H in a trap and in an electric field of 0.6: finding a lower bound with a short, complete proof

An electron moves at distance r from a nucleus of charge 1 fixed at the origin. A harmonic trap of frequency 0.5 is centred on the origin. An electric field of 0.6 is parallel to z. E is the ground-state energy. In atomic units
  H = −∇²/2 + V, with V = −1/r + 3z/5 + r²/8.
A large variational calculation gives a computed E, which guides the searches but is not used in the proofs. The task is to prove a lower bound without a basis set, and to find an upper bound.

The configurations are |z| ≤ r. The lowest state is unique and has no nodes, so it is a function of r and z. With Δ = ∇²,
  |∇r|² = 1, |∇z|² = 1, ∇r·∇z = z/r, Δr = 2/r, Δz = 0.

The local energy of φ = exp(−S) is
  W = Hφ/φ = V + ΔS/2 − |∇S|²/2.
For any state ψ of this form, integration by parts gives ⟨ψ|H − W|ψ⟩ = ∫|∇ψ − ψ∇φ/φ|²/2 ≥ 0, so E ≥ inf W (Barta's inequality). Here S must be finite inside the region. It may have cusps, but no kink across a surface, which would add a delta function to W. To be checked by hand, the proof must be short, so allow at most 15 terms in the numerator of W minus a constant, as one fraction in r and z. Limits are for ε → 0⁺. Proved bounds are rounded outwards.

A beam search adds simple terms to S one at a time, within that limit, with constants sized from the variational calculation. At each step it keeps up to three forms of S, judged by their gap to the computed E and the length of the numerator, and in all it tries about 55. The steps below retrace the winning form, and show in hindsight that all but the last fall short of the final bound. Each new term is compared with others that are picked afterwards, from those that do clearly worse, or from the best few of those that are too long for the search.

Start with S = αr + βz, for which
  W = (α − 1)/r − α²/2 − β²/2 − αβz/r + 3z/5 + r²/8.
A search over simple configurations finds a few that bound inf W from above.
  At r = 2, z = −2 (along −z), W is W₁ = −α²/2 + αβ − β²/2 + α/2 − 6/5.
  At r = 1, z = 1 (along +z), W is W₂ = −α²/2 − αβ − β²/2 + α − 11/40.
So inf W ≤ 5W₁/6 + W₂/6 = −α²/2 + 2αβ/3 − β²/2 + 7α/12 − 251/240 = −71/96 − (12α − 8β − 7)²/288 − (10β − 7)²/360. Whatever the coefficients, that is at most −0.73.

Some candidates for a term γf, with all the coefficients optimized (computed):
  f | terms in the numerator | best γ | inf W
  z³/r | 11 | 0.064 | −0.75
  z² | 7 | −0.097 | −0.73
  z²/(5 + r²) | 32 | −0.83 | −0.66
  z²/(2 + r) | 23 | −0.38 | −0.68
  r² | 6 | 0.033 | −0.83
Another candidate within the limit, r² − z², does better at this step. But the winning form has f = z², for which Δf = 2, so that S = αr + βz + γz² and
  W = (α − 1)/r + γ − α²/2 + 3z/5 + r²/8 − (β + 2γz)²/2 − αz(β + 2γz)/r.
A search over simple configurations finds a few that bound inf W from above.
  At r = 1.75, z = −1.25 (at 136° to +z), W is W₁ = −α²/2 + 5αβ/7 − 25αγ/14 − β²/2 + 5βγ/2 − 25γ²/8 + 4α/7 + γ − 841/896.
  At r = 1.5, z = −1.5 (along −z), W is W₂ = −α²/2 + αβ − 3αγ − β²/2 + 3βγ − 9γ²/2 + 2α/3 + γ − 617/480.
  At r = 0.5, z = 0.5 (along +z), W is W₃ = −α²/2 − αβ − αγ − β²/2 − βγ − γ²/2 + 2α + γ − 267/160.
So inf W ≤ 3W₁/5 + W₂/5 + W₃/5 = −α²/2 + 3αβ/7 − 131αγ/70 − β²/2 + 19βγ/10 − 23γ²/8 + 92α/105 + γ − 77549/67200, which is concave. Whatever the coefficients, that is at most −0.67.

Some candidates for a term δf, with all the coefficients optimized (computed):
  f | terms in the numerator | best δ | inf W
  rz | 10 | −0.047 | −0.721
  z³/r² | 15 | no gain (meaning under about 1% of what is left to gain)
  z²/(3 + r)² | 34 | −2.1 | −0.675
  z³/r | 14 | −0.0093 | −0.727
  r² − z² | 8 | 0.081 | −0.679
The winning form has f = r² − z², for which Δf = 4, so that S = αr + βz + γz² + δ(r² − z²) and
  W = (α − 1)/r + γ + 2δ + 3z/5 + r²/8 − (α + 2δr)²/2 − (β + 2γz − 2δz)²/2 − z(α + 2δr)(β + 2γz − 2δz)/r.
A search over simple configurations finds a few that bound inf W from above.
  At r = 0.25, z = 0.25 (along +z), W is W₁ = −α²/2 − αβ − αγ/2 − β²/2 − βγ/2 − γ²/8 + 4α + γ + 2δ − 2459/640.
  At r = 2.1, z = −1.9 (at 155° to +z), W is W₂ = −α²/2 + 19αβ/21 − 361αγ/105 − 16αδ/21 − β²/2 + 19βγ/5 − 361γ²/50 − 8δ²/5 + 10α/21 + γ + 2δ − 17891/16800.
  At r = 2, z = −1 (at 120° to +z), W is W₃ = −α²/2 + αβ/2 − αγ − 3αδ − β²/2 + 2βγ − 2γ² − 6δ² + α/2 + γ + 2δ − 3/5.
So inf W ≤ W₁/8 + W₂/2 + 3W₃/8 = −α²/2 + 173αβ/336 − 3623αγ/1680 − 253αδ/168 − β²/2 + 207βγ/80 − 7001γ²/1600 − 61δ²/20 + 311α/336 + γ + 2δ − 665411/537600, which is concave. Whatever the coefficients, that is at most −0.652.

Some candidates for a term ηf, with all the coefficients optimized (computed):
  f | terms in the numerator | best η | inf W
  rz | 10 | 0.10 | −0.635
  z²/r | 13 | −0.049 | −0.655
  ln(5 + r²) | 20 | −1.3 | −0.610
  z³/r | 15 | −0.034 | −0.662
The winning form has f = rz, for which Δf = 4z/r, so that S = αr + βz + γz² + δ(r² − z²) + ηrz.
The optimum has α ≈ 1.00, β ≈ 0.557, γ ≈ 0.0953, δ ≈ 0.139 and η ≈ 0.102. To leave room to round the coefficients, aim for E ≥ −0.65.

Round the coefficients to fractions one at a time, optimizing the rest again. Repeat with larger denominators, and keep the shortest proof found. With S = r + 14z/25 + z²/10 + 7(r² − z²)/50 + rz/10,
  ∂S/∂r = 1 + 7r/25 + z/10
  ∂S/∂z = 14/25 + r/10 − 2z/25
  ΔS = 2/r + 19/25 + 2z/(5r)
Multiply W + 0.65 by D = 5000r, which is positive, one part at a time:
  D(V + 0.65) = −5000 + 3250r + 3000rz + 625r³
  DΔS/2 = 5000 + 1900r + 1000z
  D|∇S|²/2 = r(50 + 14r + 5z)² + 2z(28 + 5r − 4z)(50 + 14r + 5z) + r(28 + 5r − 4z)²
    = 3284r + 2800z + 1680r² + 1560rz − 120z² + 221r³ + 240r²z − 21rz² − 40z³
  N = D(W + 0.65) = 1866r − 1800z − 1680r² + 1440rz + 120z² + 404r³ − 240r²z + 21rz² + 40z³
Put z = 2rv − r, with r ≥ 0 and 0 ≤ v ≤ 1. Then
  N = 3666r − 3000r² − 3600rv + 625r³ + 2400r²v − 324r³v + 480r²v² − 396r³v² + 320r³v³
Rounding each coefficient down gives N ≥ Q, where
  Q = rQ₁
  Q₁ = 3660 − 3000r − 3600v + 625r² + 2400rv − 324r²v + 480rv² − 396r²v² + 320r²v³
    = (1 − v)²(131 + 3v)(5 − 2r)² + 5(1 − v)(19 + 158v)(2 − r)² + r²(3 − 5v)²(6 + 37v)/9 + 15v(2 − 3rv)² + 40v²(1 − v) + 5(1 + 7v)(1 − v²) + 2r²v²/3 + 60rv³ + 632r²v³/9
In the final forms, every term is a product of squares and of factors that are nonnegative in the allowed ranges, so W ≥ −0.65 everywhere, and E ≥ −0.65.

For an upper bound, try ψ = P exp(−S), with S = αr and P a polynomial. With the parameters optimized (computed), a constant polynomial gives −0.234. Add up to three more terms, one at a time, for as long as each closes at least 5% of the gap to the computed E and leaves the working short.
For the first of them, eight candidates are tried. The best, and a few of those that do clearly worse, would give:
  r: −0.253
  z: −0.429
  z²: −0.237
Keep z.
The other seven are tried for the next term, and are listed in the same way:
  z²: −0.467
  r²z: −0.436
  rz²: −0.446
  r³: −0.429
  r: −0.434
Keep z².
The other six are tried for the next term, and are listed in the same way:
  r²z: −0.470
  r³: −0.479
  r: −0.467
  rz: −0.478
  rz²: −0.476
Keep r³.

Take S = 6r/5 and P = 63 − 45z + 14z² − r³. By the variational principle E ≤ ⟨WP² + |∇P|²/2⟩/⟨P²⟩, where ⟨X⟩ is the mean of X with weight exp(−2S). Here
  W = V + ΔS/2 − |∇S|²/2 = 1/(5r) − 18/25 + 3z/5 + r²/8
  P² = 3969 − 5670z + 3789z² − 126r³ − 1260z³ + 90r³z + 196z⁴ − 28r³z² + r⁶
  |∇P|²/2 = 2025/2 − 1260z + 135rz + 392z² − 84rz² + 9r⁴/2
Averaged over directions, z → 0, z² → r²/3, z³ → 0, z⁴ → r⁴/5 and z⁵ → 0. The radial integral has the weight r², with r from 0 to ∞. Every integrand is then a polynomial times an exponential, and ∫rⁿ exp(−kr) = n!/kⁿ⁺¹.
With the exact means, ⟨P²⟩ ≈ 6289 and ⟨WP² + |∇P|²/2⟩ ≈ −3004, which proves E ≤ −0.477.

Together, −0.65 ≤ E ≤ −0.477, a window of 0.173.